Ising model on the hexagonal lattice of chains, with J₁, J₂, J₃, J₄, J₅ and J₆

The infinite hexagonal lattice of chains consists of the integer points (x, y, z), with metric R² = 3x² + 3xy + 3y² + 2z². Each site has a spin σ = ±1, and H = Σ J σᵢσⱼ, counting each pair once, with couplings labelled by symmetry class.

class | R² | example | pairs per site
1 | 2 | (0,0,0) to (0,0,1) | 1
2 | 3 | (0,0,0) to (1,0,0) | 3
3 | 5 | (0,0,0) to (1,0,1) | 6
4 | 8 | (0,0,0) to (0,0,2) | 1
5 | 9 | (0,0,0) to (1,1,0) | 3
6 | 11 | (0,0,0) to (1,0,2), Δz = ±2 | 6

Bound the ground-state energy per site, E₀, for (J₁, J₂, J₃, J₄, J₅, J₆) = (−3, −2, −1, 1, −1, 1), (4, 1, −2, 2, 1, −1), (12, 11, 6, 6, −4, 1), (3, −1, 2, 1, 3, 2) and (8, 1, 7, −9, −2, 6).

With spatial averages C = ⟨σᵢσⱼ⟩, the energy per site is E = J₁C₁ + 3J₂C₂ + 6J₃C₃ + J₄C₄ + 3J₅C₅ + 6J₆C₆. An inequality that holds in every state of a small cluster can be averaged over all the cluster's symmetry images. That makes it a linear constraint on these moments in any configuration, periodic or not. Below, a, b, c, … are the values on a cluster's sites, in order, and brackets give the classes of their pairs. Each step adds a constraint that the last optimum violates, and minimizes E again. The steps were picked from a wider search, with the final certificate known.

For (−3, −2, −1, 1, −1, 1), E = −3C₁ − 6C₂ − 6C₃ + C₄ − 3C₅ + 6C₆. Term by term, E ≥ −25 at the moments (C₁, C₂, C₃, C₄, C₅, C₆) = (1, 1, 1, −1, 1, −1).
On the triangle a (0,0,0), b (1,0,1), c (0,0,2) [ab, bc in class 3; ac in 4], ⟨(a−b+c)²⟩ = 3 − 4C₃ + 2C₄ ≥ 1, as the sum is odd, so L₁ = 1 − 2C₃ + C₄ ≥ 0. It was −2 at the last optimum; now linear programming gives E ≥ −23 at (1, 1, 1, 1, 1, −1).
On the right triangle a (0,0,0), b (1,0,0), c (0,0,2) [ab in 2; ac in 4; bc in 6], (b+c−a)² ≥ 1 gives L₂ = 1 − C₂ − C₄ + C₆ ≥ 0. It was −2; now E ≥ −19 at (1, 1, 0, −1, 1, −1).
On (0,0,0), (1,0,0), (0,0,1) [ac in 1; ab in 2; bc in 3], (b+c−a)² ≥ 1 gives L₃ = 1 − C₁ − C₂ + C₃ ≥ 0. It was −1; now E ≥ −49/3 at (1, 1/3, 1/3, −1/3, 1, −1).
On (0,0,0), (0,1,0), (1,0,2) [ab in 2; ac, bc in 6], (a+b+c)² ≥ 1 gives L₄ = 1 + C₂ + 2C₆ ≥ 0. It was −2/3; now E ≥ −16 at (0, 1, 0, −1, 1, −1).
The certificate is E + 16 = (9/2)L₁ + (7/2)L₂ + 3L₃ + (1/2)L₄ + 3(1 − C₅) + (3/2)(1 + C₆), in which no term is negative. From above, a search of periodic cells suggests σ = −1 only where z ≡ 0, 1 mod 4 (4-site cell). Per cell 2 of 4, 0 of 12, 12 of 24, 4 of 4, 0 of 12 and 24 of 24 pairs are antiparallel, which matches the optimum, so E₀ = −16.
Relative to the ordering energy (a uniformly random configuration’s energy minus this one’s), 16, the gap went 56%, 44%, 19%, 2.1%, 0, and dropping one constraint reopens it to 56% (L₁), 44% (L₂), 19% (L₃) or 2.1% (L₄). For general couplings the multipliers are (−J₁ − 6J₃)/2 on L₁, (−J₁ − 6J₃ − 2J₄)/2 on L₂, −J₁ on L₃, (6J₂ − 3J₁ − 6J₃ − 2J₄)/2 on L₄, −3J₅ on (1 − C₅) and (7J₁ − 12J₂ + 18J₃ + 6J₄ + 12J₆)/2 on (1 + C₆). Varying J₂ alone, the proof holds for −13/6 ≤ J₂ ≤ −7/4.

For (4, 1, −2, 2, 1, −1), E = 4C₁ + 3C₂ − 12C₃ + 2C₄ + 3C₅ − 6C₆. With L₁ to L₄, E ≥ −26 at (−1, −1, 1, 1, −1, 1).
On a (0,0,0), b (0,1,0), c (1,1,0), d (1,0,1), e (1,0,2) [de in 1; ab, bc in 2; ad, bd, cd in 3; ac in 5; ae, be, ce in 6], ⟨(a+b+c−d−e)²⟩ = 5 + 2C₁ + 4C₂ − 6C₃ + 2C₅ − 6C₆ ≥ 1, so L₅ = 2 + C₁ + 2C₂ − 3C₃ + C₅ − 3C₆ ≥ 0. It was −8; now E ≥ −100/9 at (−1, 1, 5/9, 1/9, −1, 1/9).
On (0,0,0), (0,0,1), (0,0,2) [ab, bc in 1; ac in 4], (a+b+c)² ≥ 1 gives L₆ = 1 + 2C₁ + C₄ ≥ 0. It was −8/9; now E ≥ −52/5 at (−3/5, 1, 3/5, 1/5, −1, 1/5).
On a (1,0,−1), b (0,0,0), c (0,1,0), d (1,1,0), e (1,0,1) [bc, cd in 2; ab, ac, ad, be, ce, de in 3; ae in 4; bd in 5], ⟨(b+c+d−a−e)²⟩ = 5 + 4C₂ − 12C₃ + 2C₄ + 2C₅ ≥ 1, so L₇ = 2 + 2C₂ − 6C₃ + C₄ + C₅ ≥ 0. It was −2/5; now E ≥ −10 at (−2/3, 1, 2/3, 1/3, −1/3, 1/3).
On a (0,0,0), b (1,0,0), c (0,0,1), d (1,0,1), e (0,0,2) [ac, bd, ce in 1; ab, cd in 2; ad, bc, de in 3; ae in 4; be in 6], ⟨(a−b+c−d+e)²⟩ = 5 + 6C₁ − 4C₂ − 6C₃ + 2C₄ − 2C₆ ≥ 1, so L₈ = 2 + 3C₁ − 2C₂ − 3C₃ + C₄ − C₆ ≥ 0. It was −4; now E ≥ −15/2 at (−1/12, 1/6, 1/12, −5/6, −1, 1/3).
On a (1,−1,0), b (−1,0,0), c (0,1,0), d (0,0,1), e (0,0,2) [de in 1; ad, bd, cd in 3; ab, ac, bc in 5; ae, be, ce in 6], ⟨(a+b+c−d−e)²⟩ = 5 + 2C₁ − 6C₃ + 6C₅ − 6C₆ ≥ 1, so L₉ = 2 + C₁ − 3C₃ + 3C₅ − 3C₆ ≥ 0. It was −7/3; now E ≥ −34/5 at (−1/5, −1/15, 1/5, −3/5, −1/15, 1/3).
On a (0,0,0), b (1,0,0), c (0,0,1), d (0,0,2), e (1,0,2) [ac, cd in 1; ab, de in 2; bc, ce in 3; ad, be in 4; ae, bd in 6], ⟨(a−b+c+d−e)²⟩ = 5 + 4C₁ − 4C₂ − 4C₃ + 4C₄ − 4C₆ ≥ 1, so L₁₀ = 1 + C₁ − C₂ − C₃ + C₄ − C₆ ≥ 0. It was −4/15; now E ≥ −20/3 at (−1/3, −1/9, 2/9, −1/3, −1/9, 2/9).
The certificate is E + 20/3 = (17/12)L₅ + (1/6)L₆ + (5/6)L₇ + (1/2)L₈ + (1/4)L₉ + (1/2)L₁₀. Take σ = +1 only at (0,0,0), (1,1,0), (0,1,1), (1,0,2), with periods (2,0,0), (0,2,0), (0,0,3) (12-site cell). Per cell 8 of 12, 20 of 36, 28 of 72, 8 of 12, 20 of 36 and 28 of 72 pairs are antiparallel, which matches the optimum, so E₀ = −20/3.
Relative to the ordering energy, 20/3, the gap went 290%, 67%, 56%, 50%, 13%, 2.0%, 0, and dropping one constraint reopens it to 80% (L₅), 5.0% (L₆), 24% (L₇), 17% (L₈), 8.0% (L₉) or 2.0% (L₁₀). The simpler choice of σ = −1 only where y + z ≡ 0 mod 2 (2-site cell) has moments (−1, −1/3, 1/3, 1, −1/3, −1/3), so the certificate's nonzero term is L₁₀ = 4/3, and it lies (1/2)·(4/3) = 2/3 above the lower bound.

For (12, 11, 6, 6, −4, 1), E = 12C₁ + 33C₂ + 36C₃ + 6C₄ − 12C₅ + 6C₆. With L₁ to L₁₀, E ≥ −87 at (−1, −1, −1, 1, 1, 0).
On (0,0,0), (0,1,0), (1,0,1) [ab in 2; ac, bc in 3], (a+b+c)² ≥ 1 gives L₁₁ = 1 + C₂ + 2C₃ ≥ 0. It was −2; now E ≥ −51 at (−1, −1, 0, 1, 1, 0).
On (0,0,0), (1,0,0), (0,1,0) [all pairs in class 2], (a+b+c)² ≥ 1 gives L₁₂ = 1 + 3C₂ ≥ 0. It was −2; now E ≥ −43 at (−1, −1/3, −1/3, 1, 1, −1/3).
On a (0,0,0), b (1,0,0), c (0,1,0), d (0,0,1), e (1,0,1) [ad, be in 1; ab, ac, bc, de in 2; ae, bd, cd, ce in 3], ⟨(a+b+c+d+e)²⟩ = 5 + 4C₁ + 8C₂ + 8C₃ ≥ 1, so L₁₃ = 1 + C₁ + 2C₂ + 2C₃ ≥ 0. It was −4/3; now E ≥ −39 at (0, 0, −1/2, −1, 1, −1/2).
On a (0,0,0), b (1,0,0), c (0,1,1), d (0,0,2), e (1,0,2) [ab, de in 2; ac, bc, cd, ce in 3; ad, be in 4; ae, bd in 6], ⟨(a+b+c+d+e)²⟩ = 5 + 4C₂ + 8C₃ + 4C₄ + 4C₆ ≥ 1, so L₁₄ = 1 + C₂ + 2C₃ + C₄ + C₆ ≥ 0. It was −3/2; now E ≥ −31 at (−1/3, −1/3, 0, −1/3, 1, −1/3).
The certificate is E + 31 = L₁₂ + 12L₁₃ + 6L₁₄ + 12(1 − C₅). Take σ = −1 only where 2x − 2y − z ≡ 0, 1, 2 mod 6 (6-site cell). Per cell 2 of 6, 12 of 18, 24 of 36, 4 of 6, 0 of 18 and 12 of 36 pairs are antiparallel, and the moments are (1/3, −1/3, −1/3, −1/3, 1, 1/3), so E₀ = −31.
Relative to the ordering energy, 31, the gap went 181%, 65%, 39%, 26%, 0, and dropping one constraint reopens it to 6.5% (L₁₂), 39% (L₁₃) or 26% (L₁₄). The simpler choice of σ = +1 only where x − y ≡ 0 mod 3 (3-site cell) has moments (1, −1/3, −1/3, 1, 1, −1/3), so the certificate's nonzero terms are L₁₃ = 2/3 and L₁₄ = 2/3, and it lies 12·(2/3) + 6·(2/3) = 12 above the lower bound.

For (3, −1, 2, 1, 3, 2), E = 3C₁ − 3C₂ + 12C₃ + C₄ + 9C₅ + 12C₆. With L₁ to L₁₄, E ≥ −25 at (0, 1, 0, −1, −1, −1).
On (0,0,0), (1,1,0), (1,0,2) [ab in 5; ac, bc in 6], (a+b+c)² ≥ 1 gives L₁₅ = 1 + C₅ + 2C₆ ≥ 0. It was −2; now E ≥ −187/8 at (−5/8, 3/4, −7/8, 1/4, −1, 0).
On (0,0,0), (0,1,1), (1,0,2) [ab, bc in 3; ac in 6], (a+b+c)² ≥ 1 gives L₁₆ = 1 + 2C₃ + C₆ ≥ 0. It was −3/4; now E ≥ −39/2 at (−1/2, 1, −1/2, 0, −1, 0).
On (2,0,0), (0,1,0), (1,2,0) [all pairs in class 5], (a+b+c)² ≥ 1 gives L₁₇ = 1 + 3C₅ ≥ 0. It was −2; now E ≥ −46/3 at (−1/3, 1, −1/3, −1/3, −1/3, −1/3).
On (0,0,0), (1,0,0), (1,1,0) [ab, bc in 2; ac in 5], (a−b+c)² ≥ 1 gives L₁₈ = 1 − 2C₂ + C₅ ≥ 0. It was −4/3; now E ≥ −41/3 at (−2/3, 1/3, −1/3, 1/3, −1/3, −1/3).
On (0,0,0), (0,0,1), (1,0,2) [ab in 1; bc in 3; ac in 6], (a+b+c)² ≥ 1 gives L₁₉ = 1 + C₁ + C₃ + C₆ ≥ 0. It was −1/3; now E ≥ −40/3 at (−1/3, 1/3, −1/3, −1/3, −1/3, −1/3).
On the sites of L₉, ⟨(a+b+c+d+e)²⟩ = 5 + 2C₁ + 6C₃ + 6C₅ + 6C₆ ≥ 1, so L₂₀ = 2 + C₁ + 3C₃ + 3C₅ + 3C₆ ≥ 0. It was −4/3; now E ≥ −54/5 at (−1/5, 3/5, −1/5, −3/5, 1/5, −3/5).
On a (0,0,0), b (1,1,0), c (1,0,1), d (1,0,2), e (0,1,2) [cd in 1; de in 2; ac, bc, ce in 3; ab in 5; ad, ae, bd, be in 6], ⟨(a+b+c+d+e)²⟩ = 5 + 2C₁ + 2C₂ + 6C₃ + 2C₅ + 8C₆ ≥ 1, so L₂₁ = 2 + C₁ + C₂ + 3C₃ + C₅ + 4C₆ ≥ 0. It was −2/5; now E ≥ −41/4 at (1/4, 1/2, −1/4, −1/2, 0, −1/2).
On a (1,−1,0), b (−1,0,0), c (0,0,0), d (0,1,0), e (0,0,2) [ac, bc, cd in 2; ce in 4; ab, ad, bd in 5; ae, be, de in 6], ⟨(a+b−c+d+e)²⟩ = 5 − 6C₂ − 2C₄ + 6C₅ + 6C₆ ≥ 1, so L₂₂ = 2 − 3C₂ − C₄ + 3C₅ + 3C₆ ≥ 0. It was −1/2; now E ≥ −133/13 at (−2/13, 7/13, −4/13, −7/13, 1/13, −5/13).
On the sites of L₁, (a+b+c)² ≥ 1 gives L₂₃ = 1 + 2C₃ + C₄ ≥ 0. It was −2/13; now E ≥ −10 at (−1/3, 5/9, −1/3, −1/3, 1/9, −1/3).
The certificate is E + 10 = (3/2)L₁₈ + (3/2)L₂₀ + (3/2)L₂₁ + (1/2)L₂₂ + (3/2)L₂₃. Take σ = −1 only where y − 2z ≡ 0, 1, 2 mod 6 (6-site cell). Per cell 4 of 6, 4 of 18, 24 of 36, 4 of 6, 8 of 18 and 24 of 36 pairs are antiparallel, which matches the optimum, so E₀ = −10.
Relative to the ordering energy, 10, the gap went 150%, 134%, 95%, 53%, 37%, 33%, 8.0%, 2.5%, 2.3%, 0, and dropping one constraint reopens it to 15% (L₂₀), 2.5% (L₂₁), 2.5% (L₂₂) or 2.3% (L₂₃). Dropping just L₁₈ costs nothing. For general couplings the multipliers are (J₁ + J₂ − 12J₃ + 4J₄ + 2J₅ + 6J₆)/6 on L₆, (3J₁ − 6J₂ + 18J₃ − 6J₄ − 6J₅ − 12J₆)/2 on L₁₈, (J₁ + 4J₂ + 6J₃ − 2J₄ + 8J₅ − 12J₆)/6 on L₂₀, (J₁ − 2J₂ + 6J₃ − 2J₄ − 4J₅)/2 on L₂₁, (4J₂ + 10J₄ + 8J₅ + 24J₆ − 5J₁ − 30J₃)/6 on L₂₂ and (J₂ + 4J₄ + 2J₅ + 6J₆ − 2J₁ − 6J₃)/2 on L₂₃. Varying J₆ alone, the proof holds for 2 ≤ J₆ ≤ 9/4.

For (8, 1, 7, −9, −2, 6), E = 8C₁ + 3C₂ + 42C₃ − 9C₄ − 6C₅ + 36C₆. With L₁ to L₂₃, E ≥ −42 at (−3/11, −1/11, −3/11, 7/11, 1, −5/11).
On a (0,0,0), b (1,0,0), c (0,0,1), d (1,0,1), e (0,1,2) [ac, bd in 1; ab, cd in 2; ad, bc, ce, de in 3; ae, be in 6], ⟨(a+b+c+d+e)²⟩ = 5 + 4C₁ + 4C₂ + 8C₃ + 4C₆ ≥ 1, so L₂₄ = 1 + C₁ + C₂ + 2C₃ + C₆ ≥ 0. It was −4/11; now E ≥ −118/3 at (1/3, −1/3, −1/3, 1, 1, −1/3).
The certificate is E + 118/3 = 9L₂ + (10/3)L₄ + (2/3)L₁₃ + 13L₁₆ + (22/3)L₂₄ + 6(1 − C₅). Take σ = −1 only where 2x − 2y + 3z ≡ 0, 1, 4 mod 6 (6-site cell). Per cell 2 of 6, 12 of 18, 24 of 36, 0 of 6, 0 of 18 and 24 of 36 pairs are antiparallel, which matches the optimum, so E₀ = −118/3.
Relative to the ordering energy, 118/3, the gap went 6.8%, 0, and dropping one constraint reopens it to 19% (L₂), 4.1% (L₄), 16% (L₁₆) or 6.8% (L₂₄). Dropping just L₁₃ costs nothing. As C₆ = −1/3 + (1/3)L₄ − (1/3)L₁₃ + (1/3)L₂₄, any configuration within ε of E₀ has −1/3 − (1/2)ε ≤ C₆ ≤ −1/3 + (1/10)ε.

The searches whose results were kept took 0.07 s, with candidate clusters and inequalities already listed.